Choosing operators to bound an observable: one C–C π bond and one C–H σ bond of the anion C=CC(C)=[C-]C with its C2–C3 bond stretched to 2.05 Å

The anion C₆H₉⁻ (SMILES C=CC(C)=[C-]C, with its heavy atoms numbered from the left), with its C2–C3 bond stretched from 1.44 to 2.05 Å. Bond lengths in Å: C1–C2 1.34; C2–H9 1.09. We keep 4 electrons in 4 localized RHF/6-31G orbitals, and freeze the other 42. Filled in the mean field: 1 = σ(C2–H9), 2 = π(C1–C2). Empty: 3 = π*(C1–C2), 4 = σ*(C2–H9).

Let a_p and b_p remove an up and a down electron from orbital p, and E_pq = a_p†a_q + b_p†b_q. Then H = Σ h_pq E_pq + ½ Σ (pq|rs) (E_pq E_rs − δ_qr E_ps) is defined by these rounded integrals, with h_pq = h_qp and (pq|rs) = (qp|rs) = (rs|pq). Any others are set to zero. That can drop small repulsion integrals, apart from their mean field, which we add to h. With that and the rounding, this H is only a model of the active space. Energies are in millihartree.
h11 = −1857, h22 = −1313, h33 = −1128, h44 = −970, h14 = −126, h23 = 172
(11|11) = 685, (11|22) = 348, (11|33) = 413, (11|44) = 639, (22|22) = 445, (22|33) = 451, (22|44) = 350, (33|33) = 500, (33|44) = 418, (44|44) = 644
(12|12) = 15, (13|13) = 28, (14|14) = 159, (23|23) = 133, (24|24) = 10, (34|34) = 21
(11|14) = 2, (11|23) = −107, (22|14) = 67, (22|23) = 22, (33|14) = 95, (33|23) = −27, (44|14) = −3, (44|23) = −106
(12|13) = −20, (12|24) = 10, (12|34) = −15, (13|24) = −14, (13|34) = 22, (14|23) = −37, (24|34) = −14

E₀ is the lowest energy of this finite-basis H for 4 electrons with total spin 0. ⟨H⟩ is linear in the moments γ_pq = ⟨E_pq⟩ and Γ(pq|rs) = ⟨E_pq E_rs⟩ − δ_qr γ_ps, the spin-free one- and two-electron reduced density matrices (RDMs). As H is real, we can take the state to be real, with γ_pq = γ_qp and Γ(pq|rs) = Γ(rs|pq) = Γ(qp|sr). Minimizing ⟨H⟩ over all values of the moments that meet a chosen set of necessary conditions is a semidefinite program, and gives a lower bound (the variational 2-RDM method, or bootstrap).

Our operators are the excitations E_pq, the triplet excitations M_pq = √6 b_p†a_q, the singlet pairs S_pq = b_q a_p + b_p a_q, the triplet pairs T_pq = √6 a_q a_p, the hole pairs S† and T†, and c_p = √2 a_p and c†. The square roots only clear fractions. Averaging a state over all directions of its spin leaves γ and Γ unchanged, so we always do so, for trial states too. Then γ and Γ determine the averages of our operators' products. Normal ordering gives
⟨E_pq†E_rs⟩ = δ_pr γ_qs + Γ(qp|rs)
⟨M_pq†M_rs⟩ = 3δ_pr γ_qs − Γ(qp|rs) − 2Γ(qs|rp)
⟨S_pq†S_rs⟩ = Γ(pr|qs) + Γ(ps|qr)
For holes, add 2δ_pq w_rs + 2δ_rs w_pq − δ_ps w_rq − δ_rq w_ps to each Γ(pq|rs), where w = δ − γ.

The N-representability conditions that we impose are:
- Sum rules, two for the number of electrons and one for the total spin: Σ γ_pp = 4, Σ_r Γ(pq|rr) = 3γ_pq and Σ_r Γ(pr|rq) = 0.
- Box bounds: 0 ≤ γ_pp ≤ 2, 0 ≤ Γ(pp|qq) ≤ 4, and any other γ is within ±1 and Γ within ±2.
- ⟨A†A⟩ ≥ 0 for each single operator A above.
- The square O†O has ⟨O†O⟩ ≥ 0 for every real combination O of the operators in a chosen basis, so that their moment matrix ⟨A†B⟩ is positive semidefinite. It has a block for each type of operator, and the constant 1 counts as type E. Complete blocks give the P (S, T), Q (S†, T†) and G (E, M) conditions.

This H is small enough to diagonalize, so we do that first. To make a trial state, we take the main kets of the exact lowest state, and optimize and round their amplitudes. This trial state, which we don't normalize, gives an upper bound. In its kets, pq creates the singlet pair a_p†b_q† + a_q†b_p†, and pp creates a_p†b_p†.
ψ = 200|11 22⟩ − 39|11 33⟩ − 18|22 44⟩ − 5|12 34⟩ − 4|11 23⟩ + 4|33 44⟩ − 3|22 33⟩
Its energy is U ≈ −3891.038, and its correlation energy, counted from its first ket, is 43. The orbitals hold 1.98, 1.92, 0.08 and 0.02 electrons. By the gap we mean U minus the lower bound, and by a gain or loss a rise or fall of the lower bound. We also solve with complete blocks beforehand, and use that bound and E₀ to judge our progress and decide when to stop.

We want to bound X = Γ(23|23) in the lowest state with this number and spin. It is twice the amplitude for moving a pair between orbitals 2 and 3, and is −0.375 in ψ. That lowest state has ⟨H⟩ ≤ U, so we add that to the conditions, and find the least and the greatest X that they allow. We start from the 50 operators that come nearest to annihilating ψ, add 3 by a greedy search for the energy's bound, and drop 27 that add little to it. That gives this basis:
Block E: E12, E14, E21, E23, E33, E34, E41, E43, E44
Block M: all but M11, M41 and M42
Block S†: S11†, S14†, S22†, S23†

We first find the interval that complete blocks allow, so that we can stop if ours gets nearly as narrow. At each step we look for single operators or groups of up to three that would rule out the solution at either end, and shortlist them by cheap estimates that use ψ. We try each candidate by solving for both ends again, and keep the one that narrows the interval most per operator. Those that we show or work through are picked afterwards: the winner, the best for each end and for the energy, and a sample that favours the better ones. We give each with the lowest eigenvalue that its block would have at each end's solution, and with what it would gain for the energy's own lower bound. The ends are rounded outwards, and their rises and falls follow from the rounded ends. Choices are made before rounding, and ties or very near ties are broken arbitrarily. Gains, losses and computed bounds follow from the rounded gaps, so a very small gain or loss shows as zero. Moments, matrix entries, weights and other diagnostics are each rounded from unrounded values, so they can disagree in the last digits, or show as zero when small. Numbers are computed in floating point unless they are called proved. Proved bounds are also rounded outwards, and the proof rounds U up. By the minimizer we mean the optimal moments, taken near their analytic centre if they aren't unique.

Step 1. Now −0.822 ≤ X ≤ 0.086, and the gap is 52.1. We try 17 candidates, and show 9.
The solution with the least X has Γ(23|23) = −0.82 (−0.37 in ψ; coefficient 133 in ⟨H⟩, counting every term with this moment), Γ(14|23) = 0.37 (0.05 in ψ; coefficient −74 in ⟨H⟩), γ22 = 1.56 (1.92 in ψ), γ33 = 0.44, γ44 = 0.06, Γ(14|32) = −0.05, Γ(14|41) = 0.04 and Γ(23|32) = 0.00. For O = E14 − 0.9 E23 − 0.7 E32,
⟨O†O⟩ = [γ44 + Γ(14|41)] + 0.81[γ33 + Γ(23|32)] + 0.49[γ22 + Γ(23|32)] − 1.8Γ(14|32) − 1.4Γ(14|23) + 1.26Γ(23|23) = 0.10 + 0.36 + 0.76 + 0.09 − 0.52 − 1.03 = −0.24, against 0.51 in ψ.
add | eigenvalue at the least X | at the greatest | rise of the least X | fall of the greatest | gain for the energy
1 | −0.00013 | −0.0017 | 0.000 | 0.001 | 0.0
E11 | −0.000001 | −0.0015 | 0.000 | 0.001 | 0.0
E22 | −0.00056 | −0.0019 | 0.000 | 0.001 | 0.0
E24, E42 | −1.4 | −1.3 | 0.065 | 0.137 | 19.2
E32 | −0.22 | −0.016 | 0.026 | 0.016 | 6.1
E42 | 0 | −0.000043 | 0.000 | 0.000 | 0.0
M42 | −4.1 | −3.7 | 0.076 | 0.155 | 21.6
S22, S33, S44 | −3.0 | −2.5 | 0.081 | 0.134 | 20.3
S44† | −2.1 | −2.5 | 0.126 | 0.205 | 32.0
We keep S44†, which puts a singlet pair into σ*(C2–H9).

Step 2. Now −0.696 ≤ X ≤ −0.119, and the gap is 20.11. We try 18 candidates, and show 7.
The solution with the least X has Γ(14|23) = 0.39 (0.05 in ψ; coefficient −74 in ⟨H⟩), Γ(23|23) = −0.70 (−0.37 in ψ; coefficient 133 in ⟨H⟩), γ22 = 1.71, γ33 = 0.29, γ44 = 0.04, Γ(14|32) = −0.02, Γ(14|41) = 0.00 and Γ(23|32) = 0.00. For O = E14 − 0.8 E23 − 0.5 E32,
⟨O†O⟩ = [γ44 + Γ(14|41)] + 0.64[γ33 + Γ(23|32)] + 0.25[γ22 + Γ(23|32)] − 1.6Γ(14|32) − Γ(14|23) + 0.8Γ(23|23) = 0.04 + 0.19 + 0.43 + 0.03 − 0.39 − 0.56 = −0.26, against 0.22 in ψ.
add | at the least | at the greatest | rise | fall | energy
E11 | −0.0060 | −0.000025 | 0.004 | 0.000 | 0.24
E13 | −0.0050 | −0.0013 | 0.002 | 0.000 | 0.15
E31 | −0.000054 | −0.000049 | 0.000 | 0.000 | 0.00
E32 | −0.21 | −0.019 | 0.058 | 0.022 | 6.17
M41 | −0.043 | −0.095 | 0.004 | 0.019 | 0.47
S11, S33, S44 | 0.0035 | −0.045 | 0.000 | 0.011 | 0.05
S22, S33 | −0.010 | −0.0085 | 0.003 | 0.001 | 0.14
We keep E32, which moves an electron from π(C1–C2) to π*(C1–C2).

Step 3. Now −0.638 ≤ X ≤ −0.141, and the gap is 13.94. We try 16 candidates, and show 7.
The solution with the least X has Γ(24|24) = −0.50 (0.00 in ψ; coefficient 10 in ⟨H⟩), Γ(22|22) = 1.752 (1.92 in ψ), Γ(23|23) = −0.64 (−0.37 in ψ; coefficient 133 in ⟨H⟩), γ22 = 1.765, γ33 = 0.23, γ44 = 0.04, Γ(33|33) = 0.21, Γ(34|34) = −0.01 and Γ(44|44) = 0.01. For O = S22† + 0.3 S33† + 0.2 S44†,
⟨O†O⟩ = [4 − 4γ22 + 2Γ(22|22)] + 0.09[4 − 4γ33 + 2Γ(33|33)] + 0.04[4 − 4γ44 + 2Γ(44|44)] + 1.2Γ(23|23) + 0.8Γ(24|24) + 0.24Γ(34|34) = 0.44 + 0.32 + 0.15 − 0.77 − 0.40 + 0.00 = −0.26, against 0.20 in ψ.
add | at the least | at the greatest | rise | fall | energy
E11 | −0.0065 | −0.00030 | 0.005 | 0.001 | 0.45
E13 | −0.0040 | −0.00026 | 0.000 | 0.000 | 0.06
E24 | −0.0035 | −0.0025 | 0.001 | 0.001 | 0.01
M41 | −0.092 | −0.12 | 0.021 | 0.035 | 2.94
S11, S22, S44 | −0.30 | −0.052 | 0.043 | 0.020 | 3.68
S22, S44 | −0.25 | −0.0062 | 0.016 | 0.000 | 0.82
S33† | −0.28 | −0.030 | 0.051 | 0.013 | 3.25
We keep S33†, which puts a singlet pair into π*(C1–C2).

Step 4. Now −0.587 ≤ X ≤ −0.154, and the gap is 10.69. We try 15 candidates, and show 6.
The solution with the least X has Γ(13|24) = 0.24 (0.05 in ψ; coefficient −28 in ⟨H⟩) and Γ(14|14) = −0.25 (−0.18 in ψ; coefficient 159 in ⟨H⟩). For A = M14, B = M32 and C = M41,
⟨A†A⟩ = 3γ44 − 2Γ(11|44) − Γ(14|41) = 0.098
⟨A†B⟩ = −2Γ(13|24) − Γ(14|23) = −0.51, ⟨B†B⟩ = 3γ22 − 2Γ(22|33) − Γ(23|32) = 5.38
⟨A†C⟩ = −3Γ(14|14) = 0.76, ⟨B†C⟩ = −2Γ(12|34) − Γ(14|32) = −0.14, ⟨C†C⟩ = 3γ11 − 2Γ(11|44) − Γ(14|41) = 5.89
So O = A + 0.1B − 0.1C has ⟨O†O⟩ = −0.041, against 0.034 in ψ.
add | at the least | at the greatest | rise | fall | energy
E24 | −0.013 | −0.0056 | 0.003 | 0.002 | 0.25
E24, E31 | −0.039 | −0.041 | 0.013 | 0.022 | 1.61
M41 | −0.11 | −0.13 | 0.033 | 0.042 | 3.62
M42 | −0.018 | −0.025 | 0.003 | 0.011 | 0.73
S11, S14, S44 | −0.054 | −0.028 | 0.042 | 0.035 | 4.49
S11, S44 | −0.048 | −0.027 | 0.026 | 0.016 | 2.76
We keep M41, which moves an electron from σ(C2–H9) to σ*(C2–H9) and flips its spin.

Step 5. Now −0.554 ≤ X ≤ −0.196, and the gap is 7.07. We try 13 candidates, and show 6.
The solution with the greatest X has Γ(11|22) = 3.91 (3.81 in ψ) and Γ(33|33) = 0.00 (0.07 in ψ). For A = E33, B = E44, C = E11 and D = E22,
⟨A†A⟩ = γ33 + Γ(33|33) = 0.028
⟨A†B⟩ = Γ(33|44) = 0.025, ⟨B†B⟩ = γ44 + Γ(44|44) = 0.027
⟨A†C⟩ = Γ(11|33) = 0.040, ⟨B†C⟩ = Γ(11|44) = 0.000, ⟨C†C⟩ = γ11 + Γ(11|11) = 3.95
⟨A†D⟩ = Γ(22|33) = 0.001, ⟨B†D⟩ = Γ(22|44) = 0.040, ⟨C†D⟩ = Γ(11|22) = 3.914, ⟨D†D⟩ = γ22 + Γ(22|22) = 3.95
So O = A − B − 0.6C + 0.6D has ⟨O†O⟩ = −0.064, against 0.030 in ψ.
add | at the least | at the greatest | rise | fall | energy
E11, E22 | −0.027 | −0.024 | 0.042 | 0.054 | 3.51
E13 | −0.0021 | −0.0017 | 0.001 | 0.001 | 0.04
E31 | −0.000013 | −0.000002 | 0.000 | 0.000 | 0.00
M42 | −0.012 | −0.0086 | 0.005 | 0.005 | 0.56
S11, S33, S44 | −0.042 | −0.037 | 0.032 | 0.037 | 2.74
S22, S33 | −0.036 | −0.030 | 0.023 | 0.025 | 2.05
We keep E11 and E22.

Step 6. Now −0.512 ≤ X ≤ −0.250, and the gap is 3.56. We try 13 candidates, and show 7.
The solution with the greatest X has γ33 = 0.04 (0.08 in ψ) and Γ(13|31) = −0.03 (−0.07 in ψ; coefficient 28 in ⟨H⟩). For A = M13, B = M24, C = M31 and D = M42,
⟨A†A⟩ = 3γ33 − 2Γ(11|33) − Γ(13|31) = 0.011
⟨A†B⟩ = −2Γ(12|43) − Γ(13|42) = −0.0065, ⟨B†B⟩ = 3γ44 − 2Γ(22|44) − Γ(24|42) = 0.008
⟨A†C⟩ = −3Γ(13|13) = 0.203, ⟨B†C⟩ = −Γ(13|24) − 2Γ(14|23) = −0.182, ⟨C†C⟩ = 3γ11 − 2Γ(11|33) − Γ(13|31) = 5.84
⟨A†D⟩ = −Γ(13|24) − 2Γ(14|23) = −0.182, ⟨B†D⟩ = −3Γ(24|24) = 0.165, ⟨C†D⟩ = −2Γ(12|43) − Γ(13|42) = −0.01, ⟨D†D⟩ = 3γ22 − 2Γ(22|44) − Γ(24|42) = 5.84
So O = A − B − 0.07C + 0.06D has ⟨O†O⟩ = −0.014, against 0.016 in ψ.
add | at the least | at the greatest | rise | fall | energy
E13 | −0.0039 | −0.0010 | 0.002 | 0.001 | 0.04
E13, E24, E31 | −0.0068 | −0.0031 | 0.004 | 0.005 | 0.19
E13, E31 | −0.0051 | −0.0029 | 0.003 | 0.003 | 0.11
E31 | −0.00024 | −0.000011 | 0.000 | 0.000 | 0.00
M42 | −0.0084 | −0.0092 | 0.005 | 0.006 | 0.30
S12†, S34† | −0.0014 | −0.0035 | 0.001 | 0.003 | 0.04
T14, T23 | −0.00059 | −0.0066 | 0.000 | 0.002 | 0.01
We keep M42, which moves an electron from π(C1–C2) to σ*(C2–H9) and flips its spin.

Step 7. Now −0.507 ≤ X ≤ −0.256, and the gap is 3.26. We try 11 candidates, and show 7.
The solution with the greatest X has Γ(12|21) = −1.95 (−1.90 in ψ; coefficient 15 in ⟨H⟩) and γ33 = 0.04 (0.08 in ψ). For A = E24, B = E12 and C = E43,
⟨A†A⟩ = γ44 + Γ(24|42) = 0.0032
⟨A†B⟩ = Γ(12|42) = 0.0004, ⟨B†B⟩ = γ22 + Γ(12|21) = 0.0174
⟨A†C⟩ = Γ(24|34) = 0.0062, ⟨B†C⟩ = Γ(12|34) = 0.0230, ⟨C†C⟩ = γ33 + Γ(34|43) = 0.0353
So O = A + 0.9B − 0.7C has ⟨O†O⟩ = −0.0023, against 0.023 in ψ.
add | at the least | at the greatest | rise | fall | energy
E13 | −0.0036 | −0.000068 | 0.002 | 0.000 | 0.04
E13, E24 | −0.0048 | −0.0051 | 0.003 | 0.002 | 0.14
E13, E24, E31 | −0.0065 | −0.0052 | 0.004 | 0.003 | 0.17
E24 | −0.0030 | −0.0020 | 0.003 | 0.001 | 0.14
E42 | −0.00025 | −0.00015 | 0.001 | 0.000 | 0.02
S11, S23, S44 | −0.034 | −0.012 | 0.004 | 0.002 | 0.19
S23, S44 | −0.020 | −0.0011 | 0.003 | 0.000 | 0.10
We keep E24, which moves an electron from σ*(C2–H9) to π(C1–C2).

Step 8. Now −0.504 ≤ X ≤ −0.257, and the gap is 3.12. We try 11 candidates, and show 7.
The solution with the greatest X has Γ(12|21) = −1.95 (−1.90 in ψ; coefficient 15 in ⟨H⟩) and γ22 = 1.96 (1.92 in ψ). For A = S12† and B = S34†,
⟨A†A⟩ = 2 − γ11 − γ22 + Γ(11|22) + Γ(12|21) = 0.0036
⟨A†B⟩ = Γ(13|24) + Γ(14|23) = 0.104, ⟨B†B⟩ = 2 − γ33 − γ44 + Γ(33|44) + Γ(34|43) = 1.95
So O = A − 0.05B has ⟨O†O⟩ = −0.0019, against 0.00059 in ψ.
add | at the least | at the greatest | rise | fall | energy
E13, E31 | −0.0036 | −0.0044 | 0.001 | 0.002 | 0.03
E13, E31, E42 | −0.0047 | −0.0045 | 0.002 | 0.003 | 0.05
E42 | −0.00026 | −0.000058 | 0.000 | 0.000 | 0.00
S11, S22, S44 | 0.0004 | −0.0044 | 0.000 | 0.003 | 0.01
S22, S33, S44 | −0.037 | −0.0022 | 0.003 | 0.001 | 0.04
S12†, S34† | 0 | −0.0019 | 0.000 | 0.002 | 0.00
T14†, T23† | −0.00018 | −0.014 | 0.000 | 0.003 | 0.01
We keep E13 and E31.

Step 9. Now −0.503 ≤ X ≤ −0.259, and the gap is 3.09. We try 6 candidates, and show 5.
The solution with the greatest X has Γ(33|33) = 0.034 (0.07 in ψ), Γ(22|22) = 1.96, Γ(23|23) = −0.260, Γ(24|24) = −0.049, Γ(34|34) = −0.006 and Γ(44|44) = 0.017. For O = S33 + 0.6 S44 + 0.15 S22,
⟨O†O⟩ = 2Γ(33|33) + 0.72Γ(44|44) + 0.045Γ(22|22) + 2.4Γ(34|34) + 0.6Γ(23|23) + 0.36Γ(24|24) = 0.068 + 0.012 + 0.088 − 0.014 − 0.156 − 0.018 = −0.020, against 0.026 in ψ.
add | at the least | at the greatest | rise | fall | energy
E42 | −0.0012 | −0.00018 | 0.001 | 0.001 | 0.02
S11, S23, S44 | −0.011 | −0.0032 | 0.001 | 0.001 | 0.03
S11, S33, S44 | −0.0019 | −0.010 | 0.000 | 0.004 | 0.04
S22, S33, S44 | −0.027 | −0.014 | 0.004 | 0.003 | 0.18
T14†, T23† | −0.0051 | −0.0054 | 0.001 | 0.003 | 0.08
We keep S22, S33 and S44.

Step 10. Now −0.499 ≤ X ≤ −0.262, and the gap is 2.909. We try 7 candidates.
The solution with the greatest X has Γ(14|14) = −0.188 (−0.179 in ψ; coefficient 159 in ⟨H⟩), Γ(34|34) = −0.0020 (0.003 in ψ; coefficient 21 in ⟨H⟩), Γ(13|13) = −0.066 (−0.03 in ψ; coefficient 28 in ⟨H⟩), Γ(11|11) = 1.98, Γ(33|33) = 0.036 and Γ(44|44) = 0.0174. For O = S44 + 0.2 S33 + 0.1 S11,
⟨O†O⟩ = 2Γ(44|44) + 0.08Γ(33|33) + 0.02Γ(11|11) + 0.8Γ(34|34) + 0.4Γ(14|14) + 0.08Γ(13|13) = 0.0348 + 0.0029 + 0.0396 − 0.0016 − 0.0752 − 0.0053 = −0.0048, against 0.0061 in ψ.
add | at the least | at the greatest | rise | fall | energy
E42 | −0.0014 | −0.00051 | 0.003 | 0.001 | 0.092
S11 | −0.020 | −0.023 | 0.005 | 0.009 | 0.299
S14 | −0.0029 | −0.00022 | 0.001 | 0.000 | 0.027
S23 | −0.0055 | −0.000095 | 0.002 | 0.000 | 0.022
S12†, S34† | −0.0030 | −0.0018 | 0.003 | 0.003 | 0.144
T14, T23 | −0.0073 | −0.0063 | 0.004 | 0.005 | 0.216
T14†, T23† | −0.0073 | −0.0063 | 0.004 | 0.005 | 0.216
We keep S11, which takes a singlet pair from σ(C2–H9).

Step 11. Now −0.494 ≤ X ≤ −0.271, and the gap is 2.610. We try 7 candidates, and show 4.
The solution with the greatest X has Γ(12|21) = −1.94 (−1.90 in ψ; coefficient 15 in ⟨H⟩) and γ22 = 1.96 (1.92 in ψ). For A = S12† and B = S34†,
⟨A†A⟩ = 2 − γ11 − γ22 + Γ(11|22) + Γ(12|21) = 0.0035
⟨A†B⟩ = Γ(13|24) + Γ(14|23) = 0.108, ⟨B†B⟩ = 2 − γ33 − γ44 + Γ(33|44) + Γ(34|43) = 1.94
So O = A − 0.06B has ⟨O†O⟩ = −0.0025, against 0.00074 in ψ.
add | at the least | at the greatest | rise | fall | energy
E42 | −0.0025 | −0.0014 | 0.006 | 0.003 | 0.220
S23 | −0.011 | −0.0016 | 0.003 | 0.001 | 0.051
S12†, S34† | −0.0039 | −0.0026 | 0.004 | 0.003 | 0.198
T14, T23 | −0.0068 | −0.0058 | 0.005 | 0.005 | 0.223
We keep E42, which moves an electron from π(C1–C2) to σ*(C2–H9).

Step 12. Now −0.488 ≤ X ≤ −0.274, and the gap is 2.390. We try 6 candidates.
The solution with the greatest X has Γ(12|21) = −1.94 (−1.90 in ψ; coefficient 15 in ⟨H⟩) and γ22 = 1.96 (1.92 in ψ). For A = S12† and B = S34†,
⟨A†A⟩ = 2 − γ11 − γ22 + Γ(11|22) + Γ(12|21) = 0.0035
⟨A†B⟩ = Γ(13|24) + Γ(14|23) = 0.106, ⟨B†B⟩ = 2 − γ33 − γ44 + Γ(33|44) + Γ(34|43) = 1.94
So O = A − 0.05B has ⟨O†O⟩ = −0.0023, against 0.00059 in ψ.
add | at the least | at the greatest | rise | fall | energy
T14, T23 | −0.0022 | −0.0056 | 0.000 | 0.003 | 0.046
S12, S34 | −0.0039 | −0.0022 | 0.002 | 0.001 | 0.076
S14 | −0.00033 | −0.000002 | 0.000 | 0.000 | 0.001
S23 | −0.0042 | −0.00012 | 0.001 | 0.000 | 0.010
S12†, S34† | −0.0039 | −0.0023 | 0.002 | 0.001 | 0.077
T14†, T23† | −0.0022 | −0.0056 | 0.000 | 0.003 | 0.046
We keep T14 and T23.

We have added 17 operators. We stop here, because little is left to gain in this way. A greedy search for the energy's bound, in which we allow larger groups, would have added the constant, E11, E24, E32, M41, M42, S11, S12, S14, S22, S33, S34, S44, S33†, S44†, T14 and T23 instead.
basis | least X | greatest X | energy's gap
chosen for X | −0.488 | −0.277 | 2.344
chosen for the energy | −0.484 | −0.279 | 2.175
complete | −0.480 | −0.282 | 2.031

For a proof, we bound H + fX from below with our basis, where 1/|f| is about the multiplier of the energy condition at each end. The certificates, rounded to rational numbers and verified in exact arithmetic, prove that in every state with this number and spin:
⟨H⟩ + 47X ≥ −3913.95, so ⟨H⟩ ≤ −3891.03 gives X ≥ −0.488.
⟨H⟩ − 43X ≥ −3879.13, so ⟨H⟩ ≤ −3891.03 gives X ≤ −0.276.
So we have proved −0.488 ≤ X ≤ −0.276 in the lowest state of this H with this number and spin. The exact state from our earlier diagonalization has X ≈ −0.375.